14 repelling beads joined by 21 springs into the Heawood graph

Classical beads a to n move in a plane. Each of the springs ab, af, an, bc, bk, cd, ch, de, dm, ef, ej, fg, gh, gl, hi, ij, in, jk, kl, lm, mn has the energy r²/2, and each of the 91 pairs of beads adds 1/r, r being their distance. Springs can cross. Enclose the lowest energy E₀.

Bounds are rounded outwards (lower ones down, upper ones up), the best c down, and energies in other dimensions up. Unless stated otherwise, gaps come from the printed bounds, and shares of the gap are rounded so that they add up.

For any w > 0, 1/r ≥ m(w) − wr²/2 with m = (3/2)w^(1/3), and equality at w = 1/r³. Giving each pair a weight w leaves Σ m(w) plus a quadratic form in the positions, with the matrix Ω = L − L(w), where L is the springs' graph Laplacian and L(w) that of the weights. So Ω ⪰ 0 proves E₀ ≥ Σ m(w).

Equal weights. The degrees are 3, 3, 3, 3, 3, 3, 3, 3, 3, 3, 3, 3, 3, 3, and det(λ − L) = λ(λ − 6)(λ² − 6λ + 7)⁶. Its lowest nonzero root, 1.5858, must cover the eigenvalue 14w of L(w), so w = 0.1132 (rounded down) and E₀ ≥ 66.03.

Paths. There are 21, 42, 28 pairs at graph distances D = 1, 2, 3. Try w = c/D³. By Cauchy–Schwarz a pair's r² is at most D times the sum of r² along a shortest path, so it loads each spring there by c/D², shared equally among such paths. The loads, divided by c, are
ab af an bc bk cd ch de dm ef ej fg gh gl hi ij in jk kl lm mn: 1 + 4/4 + 4/9 = 2.4444
Loads up to 1 keep Ω ⪰ 0, so c ≈ 0.4091. The unrounded c gives m ≈ 1.1135, 0.5568, 0.3712 and E₀ ≥ 57.16. Testing Ω directly allows c = 0.5958, for 64.79.

Free weights. E is convex in the Gram matrix of the beads, so its minimum in 13 dimensions is easy to find, and its unrounded distances give the best w, here rounded down.
pairs | D | r | w | m | r in 2D
ab af an bc bk cd ch de dm ef ej fg gh gl hi ij in jk kl lm mn | 1 | 1.470 | 0.314 | 1.0195 | 1.00–3.03
ac ae ag ai ak am bd bf bh bj bl bn ce cg ci ck cm df dh dj dl dn eg ei ek em fh fj fl fn gi gk gm hj hl hn ik im jl jn km ln | 2 | 2.185 | 0.0959 | 0.6866 | 0.87–3.47
ad ah aj al be bg bi bm cf cj cl cn dg di dk eh el en fi fk fm gj gn hk hm il jm kn | 3 | 2.353 | 0.0767 | 0.6373 | 1.31–3.99
Ω has the diagonal 1.176, 1.176, 1.176, 1.176, 1.176, 1.176, 1.176, 1.176, 1.176, 1.176, 1.176, 1.176, 1.176, 1.176, and exact elimination finds only the positive pivots 1.18, 0.776, 0.656, 0.636, 0.622, 0.278, 0.279, 0.006, 0.01, 0.004, 0.004, 0.003, 0.003. So E₀ ≥ 68.09. Weights of 14 digits (0.02 s) give 68.11, and with the best of 150 descents in 2D,
68.11 ≤ E₀ ≤ 77.98.

Relative to the upper bound, the gap is 15% with equal weights, 27% with paths, 17% with the best c and 13% with free weights. The relaxed optimum spans 6 dimensions (numerically), with Σx² = 4.77, 4.77, 4.77, 4.77, 4.77, 4.77 along its principal axes. The trial has Σx² = 16.4, 15.9. Of the gap, from unrounded values, 3.0% is the quadratic form Ω, and the tangents lose 97.0%, led by the rows of ac (51.0%), ab (29.2%) and ad (16.8%). The best energies found in 1D (106.81) and in 3D (71.85) obey the same bound.